A two-dimensional exciton moving across a magnetic field

An electron and a hole with mass ratio m_h/m_e = 1.5 have pseudomomentum K = 0.25 across a field B = 0.5, which puts their guiding centres K/B = 0.5 apart. In units with reduced mass and Coulomb coupling 1, their relative motion has H = ½(p + A)² + 0.03(x − 0.5)² + 0.03y² − 1/r, with A = (−0.05y, 0.05x). Enclose E, the lowest level, in the 2D continuum.

Bounds, including intermediate ones, are rounded outwards (lower ones down, upper ones up), and each ε up to which W ≥ 0 is proved is rounded down. Gaps and percentages come from the printed numbers.

Expanded, H = H₀ − 1/r with H₀ = ½p² + 0.03125r² − 0.03x + 0.05L_z + 0.0075. Its normal modes have Ω⁴ − 0.13Ω² + 0.0036 = 0, or Ω = 0.2 and 0.3. So its spectrum starts at E₀ = 0.25.

By the diamagnetic inequality, 0.498(p + A)² − 1/r ≥ −2/0.996. The rest of H is at least 0.015, so E ≥ −1.994. Giving 0.47p² to the attraction puts its level n = 1/2 at −2/0.94. Then H₀ − 0.47p² has Ω⁴ − 0.0125Ω² + 1.563e-6 = 0, or Ω = 0.01124 and 0.1112; and a classical minimum of −0.0141, so it's at least 0.047. Together, E ≥ −2.081. From above, the trial function e^(−λr) with n, m = 1/2, 0 has ⟨H⟩ = 0.5λ² − 2λ + 0.0075 + (3/64)/λ², and λ = 2 gives E ≤ −1.980.

To prove E ≥ ε, show that H − ε has no negative eigenvalue. For a share t of the kinetic energy, write H − ε = [t(p² + λ²)/2 − 1/r] + W. The bracket is diagonal in the Sturmians, which are Coulomb functions with the common exponent λ and ⟨1/r⟩ = 1. Its entries are tλn − 1, with n = radial nodes + |m| + ½, so only the first few are negative. If W ≥ 0, then W ≥ WP(PWP)⁻¹PW for any projector P (Aronszajn), and with P on a few Sturmians that leaves a finite matrix. For one function φ, with w = ⟨s, Wφ⟩ on each Sturmian s, the determinant changes sign, so that one negative eigenvalue is lifted, if ⟨φ, Wφ⟩ + Σw²/(tλn − 1) < 0. Sturmians left out of a table have w = 0.

Take t = 0.95, λ = 2 and ε = −1.982. Then H₀ − 0.475p² has Ω⁴ − 0.01125Ω² + 3.906e-7 = 0, or Ω = 0.005902 and 0.1059; and a classical minimum of −0.0285, so it's at least 0.027401. That is at least ε + tλ²/2 = −0.082, so W ≥ 0. For the single Sturmian φ with n, m = 1/2, 0, which L_z annihilates,
  Wφ = [0.05/r − 0.0105 + 0.03125r² − 0.03x]φ.
The table has each operator's element between s and φ at λ = 1. By scaling, w is their sum with the weights −0.0105/2 = −0.00525, 0.03125/2³ ≈ 0.0039063 and −0.03/2² = −0.0075, plus 0.05 for s = φ.
s (n, m) | overlap | r² | x | w | tλn − 1 | w²/(tλn − 1)
1/2, 0 | 1/2 | 3/4 | 0 | 0.05030 | −0.05 | −0.05060
3/2, 0 | −1/2 | −9/4 | 0 | −0.006164 | 1.85 | 2.1e-5
3/2, 1 | 0 | 0 | 3√2/8 | −0.003977 | 1.85 | 8.5e-6
3/2, −1 | 0 | 0 | 3√2/8 | −0.003977 | 1.85 | 8.5e-6
5/2, 0 | 0 | 9/4 | 0 | 0.008789 | 3.75 | 2.1e-5
5/2, 1 | 0 | 0 | −√6/8 | 0.002296 | 3.75 | 1.4e-6
5/2, −1 | 0 | 0 | −√6/8 | 0.002296 | 3.75 | 1.4e-6
7/2, 0 | 0 | −3/4 | 0 | −0.002930 | 5.65 | 1.5e-6
The last column and ⟨φ, Wφ⟩ = 0.05030 add up to −2.4e-4 < 0. That lifts the bracket's only negative entry, so E ≥ −1.982.

Now P takes all Sturmians with n ≤ N. The upper bound is Rayleigh–Ritz's in the same shells, with its own λ, and both are checked in interval arithmetic.
N | functions | λ | t | lower | upper | gap/binding | seconds, given λ
1/2 | 1 | 2 | 0.95 | −1.981025 | −1.98078 | 1.1e-4 | 0.01
3/2 | 4 | 2.2 | 0.856 | −1.9809973 | −1.980974 | 1.0e-5 | 0.02
5/2 | 9 | 2.5 | 0.679 | −1.98099549 | −1.9809907 | 2.1e-6 | 0.02
9/2 | 25 | 2 | 0.95 | −1.9809949641 | −1.9809949592 | 2.2e-9 | 0.02
The binding energy obeys 2.2309949592 ≤ E₀ − E ≤ 2.2309949641, and relative gaps use its lower end. The earlier lower bounds fall short of the best upper one by 0.58% (diamagnetic inequality), 4.5% (shared kinetic energy) and 0.045% (one-function projection).

Perturbation theory from −2 adds 0.0192188 at first order, and −1.51634e-4 (|m| = 0) and −7.38281e-5 (|m| = 1) at second order. Its total, −1.9810067, is below the best lower bound by 0.00053% of the binding energy.

At N = 3/2 and λ = 2.2, a small t leaves more Sturmians with tλn < 1, and a large t makes W ≥ 0 fail sooner:
t | 1/(tλ) | W ≥ 0 is proved up to ε = | lower
0.09 | 5.05 | 0.020 | none found
0.2 | 2.27 | −0.261 | −1.98169
0.5 | 0.909 | −1.034 | −1.981026
0.856 | 0.531 | −1.980 | −1.9809973
0.9 | 0.505 | −2.104 | −2.104

The best Ritz function's moments (uncertified), with the first trial's in brackets, are ⟨1/r⟩ ≈ 4.02 (4.00), ⟨x²⟩ ≈ 0.183 (0.188), ⟨y²⟩ ≈ 0.183 (0.188), ⟨x⟩ ≈ 0.00465 (0) and ⟨L_z⟩ ≈ −1.49e-6 (0). The weights of abs(m) = 0 and 1 are 0.999968 and 3.2e-5.

Varying K/B, which leaves E₀ the same:
K/B | binding at least | at most
0.05 | 2.2383 | 2.2384
0.3 | 2.2357 | 2.2358
0.5 | 2.2309 | 2.2310
0.65 | 2.2258 | 2.2259

The lowest level of H + gx is concave in g, and its slope is the mean ⟨x⟩. So the chords between lower bounds at ±g and E ≤ −1.9809949592 enclose that mean.
g | lower at g | lower at −g | mean ≥ | ≤
0.009 | −1.9809594231 | −1.9810430599 | 0.0039 | 0.0054
0.0009 | −1.9809908452 | −1.9809992086 | 0.00457 | 0.00473
0.00009 | −1.9809945466 | −1.9809953829 | 0.00458 | 0.00471
The exciton's velocity is dE/dK = 0.12·(0.5 − ⟨x⟩), so 0.059434 ≤ dE/dK ≤ 0.059451, against 0.06 without the field.